Bottom of the lowest band, from local energies, in a tetragonal lattice with space group P4₂

A particle in the infinite continuum has H = −∇² + V, where

V = −0.1 C₁ + 0.1 C₂ + 0.2 C₃ + 0.3 C₄
C₁ = cos x + cos y
C₂ = cos x cos z − cos y cos z
C₃ = cos x sin z − cos y sin z
C₄ = sin x sin y cos z

The coordinates are the phases bᵢ·r of the cell's reciprocal basis, so ∇² = ∂x² + ∂y² + 1.5∂z², with energies in units of ħ²b₁²/2m. Reciprocal vectors G = (h, j, l) have integer entries, and |G|² = h² + j² + 1.5l². Bound the least energy E₀, which is measured from V's mean.

Bounds are rounded outwards (lower ones down, upper ones up). Percentages come from the printed numbers.

Term by term V ≥ −(0.1×2 + 0.1×2 + 0.2×2 + 0.3×1) = −1.1, and subdividing the cell proves V ≥ v = −0.448. To improve on E₀ ≥ −0.448, write H = (∇ + ∇S)†·(∇ + ∇S) + ε, with S real and periodic. Here ε = V + ∇²S − |∇S|² is the local energy of exp(−S). The first term is nonnegative and annihilates exp(−S), so min ε ≤ E₀ ≤ max ε (Barta).

Build S from C₁, C₂, C₃ and C₄. Each symmetrized wave C below has −∇²C = tC, so its coefficient in ∇Cᵢ·∇Cⱼ is that in CᵢCⱼ times (tᵢ + tⱼ − t)/2.

wave | t | size at most
C₁ | 1 | 2
C₂ | 2.5 | 2
C₃ | 2.5 | 2
C₄ | 3.5 | 1
C₅ = cos x cos y | 2 | 1
C₆ = cos 2x + cos 2y | 4 | 2
C₇ = cos(2x + y) + cos(x − 2y) | 5 | 2
C₈ = cos(2x − y) + cos(x + 2y) | 5 | 2
C₉ = cos 2x cos z − cos 2y cos z | 5.5 | 2
C₁₀ = cos 2x sin z − cos 2y sin z | 5.5 | 2
C₁₁ = cos 2z | 6 | 1
C₁₂ = sin 2z | 6 | 1
C₁₃ = cos(2x + y) cos z − cos(x − 2y) cos z | 6.5 | 2
C₁₄ = cos(2x − y) cos z − cos(x + 2y) cos z | 6.5 | 2
C₁₅ = cos 2x cos 2y | 8 | 1
C₁₆ = cos x cos y cos 2z | 8 | 1
C₁₇ = cos x cos y sin 2z | 8 | 1
C₁₈ = cos 2x cos 2z + cos 2y cos 2z | 10 | 2
C₁₉ = cos 2x sin 2z + cos 2y sin 2z | 10 | 2
C₂₀ = cos(2x + y) cos 2z + cos(x − 2y) cos 2z | 11 | 2
C₂₁ = cos(2x + y) sin 2z + cos(x − 2y) sin 2z | 11 | 2
C₂₂ = cos(2x − y) cos 2z + cos(x + 2y) cos 2z | 11 | 2
C₂₃ = cos(2x − y) sin 2z + cos(x + 2y) sin 2z | 11 | 2
C₂₄ = cos 2x cos 2y cos 2z | 14 | 1

C₁² = 1 + 2 C₅ + (1/2) C₆, so |∇C₁|² = 1 − (1/2) C₆
C₁C₂ = (1/2) C₉, so ∇C₁·∇C₂ = −(1/2) C₉
C₁C₃ = (1/2) C₁₀, so ∇C₁·∇C₃ = −(1/2) C₁₀
C₁C₄ = −(1/4) C₁₃ + (1/4) C₁₄, so ∇C₁·∇C₄ = (1/4) C₁₃ − (1/4) C₁₄
C₂² = 1/2 − C₅ + (1/4) C₆ + (1/2) C₁₁ − C₁₆ + (1/4) C₁₈, so |∇C₂|² = 5/4 − (3/2) C₅ + (1/8) C₆ − (1/4) C₁₁ + (3/2) C₁₆ − (5/8) C₁₈
C₂C₃ = (1/2) C₁₂ − C₁₇ + (1/4) C₁₉, so ∇C₂·∇C₃ = −(1/4) C₁₂ + (3/2) C₁₇ − (5/8) C₁₉
C₂C₄ = −(1/8) C₇ + (1/8) C₈ − (1/8) C₂₀ + (1/8) C₂₂, so ∇C₂·∇C₄ = −(1/16) C₇ + (1/16) C₈ + (5/16) C₂₀ − (5/16) C₂₂
C₃² = 1/2 − C₅ + (1/4) C₆ − (1/2) C₁₁ + C₁₆ − (1/4) C₁₈, so |∇C₃|² = 5/4 − (3/2) C₅ + (1/8) C₆ + (1/4) C₁₁ − (3/2) C₁₆ + (5/8) C₁₈
C₃C₄ = −(1/8) C₂₁ + (1/8) C₂₃, so ∇C₃·∇C₄ = (5/16) C₂₁ − (5/16) C₂₃
C₄² = 1/8 − (1/8) C₆ + (1/8) C₁₁ + (1/8) C₁₅ − (1/8) C₁₈ + (1/8) C₂₄, so |∇C₄|² = 7/16 − (3/16) C₆ + (1/16) C₁₁ − (1/16) C₁₅ + (3/16) C₁₈ − (7/16) C₂₄

For S = s₁C₁ + s₂C₂ + s₃C₃ + s₄C₄, ε has mean −s₁² − 1.25 s₂² − 1.25 s₃² − 0.4375 s₄², and its terms include C₁ times −0.1 − s₁, C₂ times 0.1 − 2.5 s₂, C₃ times 0.2 − 2.5 s₃ and C₄ times 0.3 − 3.5 s₄.

The coefficients −0.1, 0.04, 0.08 and 3/35 would make ∇²S cancel V. Tuned for a term-by-term estimate, S = −0.1 C₁ + 0.04 C₂ + 0.08 C₃ + 0.086 C₄ gives
ε = −0.02323575 − 0.001 C₄ + 0.012 C₅ + 0.00538675 C₆ + 0.00043 C₇ − 0.00043 C₈ − 0.004 C₉ − 0.008 C₁₀ − 0.00166225 C₁₁ + 0.0016 C₁₂ + 0.0043 C₁₃ − 0.0043 C₁₄ + 0.00046225 C₁₅ + 0.0072 C₁₆ − 0.0096 C₁₇ − 0.00438675 C₁₈ + 0.004 C₁₉ − 0.00215 C₂₀ − 0.0043 C₂₁ + 0.00215 C₂₂ + 0.0043 C₂₃ + 0.00323575 C₂₄.
The waves add up to at most 0.13303 in size, so E₀ ≥ −0.1563.

Tuned for the true minimum, S = −0.086 C₁ + 0.038 C₂ + 0.076 C₃ + 0.082 C₄ gives
ε = −0.01936275 − 0.014 C₁ + 0.005 C₂ + 0.01 C₃ + 0.013 C₄ + 0.01083 C₅ + 0.00405625 C₆ + 0.0003895 C₇ − 0.0003895 C₈ − 0.003268 C₉ − 0.006536 C₁₀ − 0.00150325 C₁₁ + 0.001444 C₁₂ + 0.003526 C₁₃ − 0.003526 C₁₄ + 0.00042025 C₁₅ + 0.006498 C₁₆ − 0.008664 C₁₇ − 0.00396825 C₁₈ + 0.00361 C₁₉ − 0.0019475 C₂₀ − 0.003895 C₂₁ + 0.0019475 C₂₂ + 0.003895 C₂₃ + 0.00294175 C₂₄.
At (0, π, π), ε ≈ −0.0447, and subdivision proves −0.0468 ≤ ε ≤ 0.029 everywhere.

Since min ε is concave in S, it can be maximized numerically, and then proved by subdivision. The listed waves join S in order of their terms' sizes in the last ε above. The shortfall is measured from the upper end of −0.022946 ≤ E₀ ≤ −0.022945, which Ritz's method and a Schur complement give in 494 fully symmetric functions (the ground state is positive, so it has that symmetry).

waves in S | rounded coefficients of C₁, C₂, C₃, C₄ | E₀ ≥ | relative shortfall | time
C₁, C₂, C₃ and C₄ | −0.087, 0.038, 0.077, 0.083 | −0.0465 | 103% | 0.1 s
+ C₅, C₁₀ | −0.090, 0.039, 0.078, 0.084 | −0.0434 | 89% | 0.2 s
+ C₆, C₁₇, C₁₈ | −0.097, 0.040, 0.079, 0.085 | −0.0372 | 62% | 0.3 s
+ C₁₃, C₁₄, C₁₉, C₂₁, C₂₃ | −0.094, 0.039, 0.078, 0.085 | −0.0351 | 53% | 0.4 s
+ C₇, C₈, C₉, C₁₁, C₁₂, C₁₅, C₁₆, C₂₀, C₂₂, C₂₄ | −0.098, 0.040, 0.080, 0.085 | −0.0245 | 6.8% | 0.5 s
+ 24 more from the previous row's ε | −0.099, 0.040, 0.080, 0.085 | −0.02361 | 2.9% | 1.1 s

Add one wave to C₁, C₂, C₃ and C₄ and optimize again, for six of the 20 others. C₅ with a rounded coefficient of 0.0046 gives E₀ ≥ −0.0434 (removing 13% of the shortfall) and C₁₇ with −0.0010 gives −0.0440 (11%). C₆, C₁₀, C₁₈ and C₂₁ each remove little or nothing.

Second-order perturbation theory gives −0.1²×1/1 − 0.1²×(1/2)/2.5 − 0.2²×(1/2)/2.5 − 0.3²×(1/8)/3.5 ≈ −0.02321, which is provably too low, by about 1.2% of |E₀|.